Quantum bond vibrations in an acyclic C₆H₈ skeleton

In a Su–Schrieffer–Heeger model without Coulomb terms, 6 π electrons in all, each of spin ½, move on 6 carbon atoms, bonded along 1–2–3–4–5, 2–6. The one-electron matrix h has −t on each of the 5 bonds, and each t is the coordinate of its own untruncated oscillator, with the potential (t − 1)²/κ and the quantum ω. In units of an unstrained bond's hopping, κ = 0.5 and ω = 0.2. Enclose the ground energy E, counted from the free oscillators' zero-point energy.

Bounds are rounded outwards (lower ones down, upper ones up), and both terms of a bond's energy are rounded so as to lower it. The tables' gaps come from the printed numbers.

At t = 1, det(x + h) = x²(x⁴ − 5x² + 5). The occupied Hückel levels are −1.902, −1.176, 0, which before rounding give −6.155. A Lewis structure that doubles 2–6, 4–5, at t = 1.5, gives E ≤ −2·2.5 = −5.

At any geometry the electrons' energy is at least −tr|X|, with X = h − μ, and tr|X| ≤ tr(A + XA⁻¹X)/2 for every matrix A > 0. That is quadratic in the t's, so H lies above a set of softened harmonic oscillators. For μ = 0 and a diagonal A, each atom adds −A/2. A bond gains −ct², with c the mean of 1/A on its two atoms, and its ground energy is −c/(1 − κc) + (ω/2)(√(1 − κc) − 1).
A = 1.8, as in McClelland's bound, gives E ≥ −6·0.9 − 5(0.7693 + 0.0151) = −9.322. Better, take A = 1.4 on the three atoms with one bond, 1.9 on the two atoms with two bonds and 2.4 on the one atom with three bonds:
one bond of type 1–2: c = 165/266, 1 − κc = 367/532, energy −0.8992 − 0.017
two bonds of type 1–3: c = 95/168, 1 − κc = 241/336, energy −0.7884 − 0.0154
one bond of type 2–2: c = 10/19, 1 − κc = 14/19, energy −0.7143 − 0.0142
one bond of type 2–3: c = 215/456, 1 − κc = 697/912, energy −0.617 − 0.0126
So E ≥ −(3·1.4 + 2·1.9 + 1·2.4)/2 − 1·0.9162 − 2·0.8038 − 1·0.7285 − 1·0.6296 = −9.0819.

From above, relaxing the bonds to t = 1 + κp, with p the bond order, moves the levels to −2.45, −1.60, 0, at an elastic cost of 0.973. From the unrounded levels, that determinant gives E ≤ −7.126, and mixing in states with one phonon and one electron–hole pair gives E ≤ −7.156 (20 ms). The unrounded levels' HOMO–LUMO gap stays at 0. The tables give upper minus lower bound relative to the upper bound's gain over Hückel, here 1.001. The choice A = |X|, with μ at the Fermi level, makes the inequality exact at one geometry. The first two rows are worked above, and the last bound is a separate certificate with a full matrix A.
A | E ≥ | gap
a number | −9.322 | 216%
by number of bonds | −9.0819 | 192%
|X| with every t ≈ 1.31 | no bound: A is singular | undefined
|X| at the relaxed geometry | no bound: A is singular | undefined
optimized (6 ms) | −7.634 | 48%

The optimized A leaves frequencies of 0.26, 0.37, 0.54, 0.86, 0.88 times ω. Against the determinant it loses 0.508, 59% of that in the potential's minimum and 41% in zero-point energy, while the phonon admixture gains 0.030. Uncertified:
bonds | relaxed t | mean t in the lower bound
1–2, 2–6 | 1.31 | 1.31
2–3 | 1.23 | 1.22
3–4 | 1.30 | 1.30
4–5 | 1.39 | 1.39

one change | range of relaxed t | E ≥, relaxed A | E ≥, optimized A | E ≤ | gap
ω = 0.03 | as above | singular | −7.431 | −7.131 | 31%
ω = 0.3 | as above | singular | −7.733 | −7.170 | 55%
ω = 0.5 | as above | singular | −7.904 | −7.193 | 68%
ω = 1 | as above | singular | −8.255 | −7.238 | 94%
κ = 0.1 | 1.05 to 1.08 | singular | −6.531 | −6.356 | 87%
κ = 0.2 | 1.09 to 1.15 | singular | −6.819 | −6.557 | 65%
κ = 0.3 | 1.14 to 1.23 | singular | −7.095 | −6.757 | 56%
κ = 1.2 | 1.52 to 1.95 | singular | −9.518 | −8.547 | 41%
κ = 1.5 | 1.63 to 2.19 | singular | −10.337 | −9.142 | 40%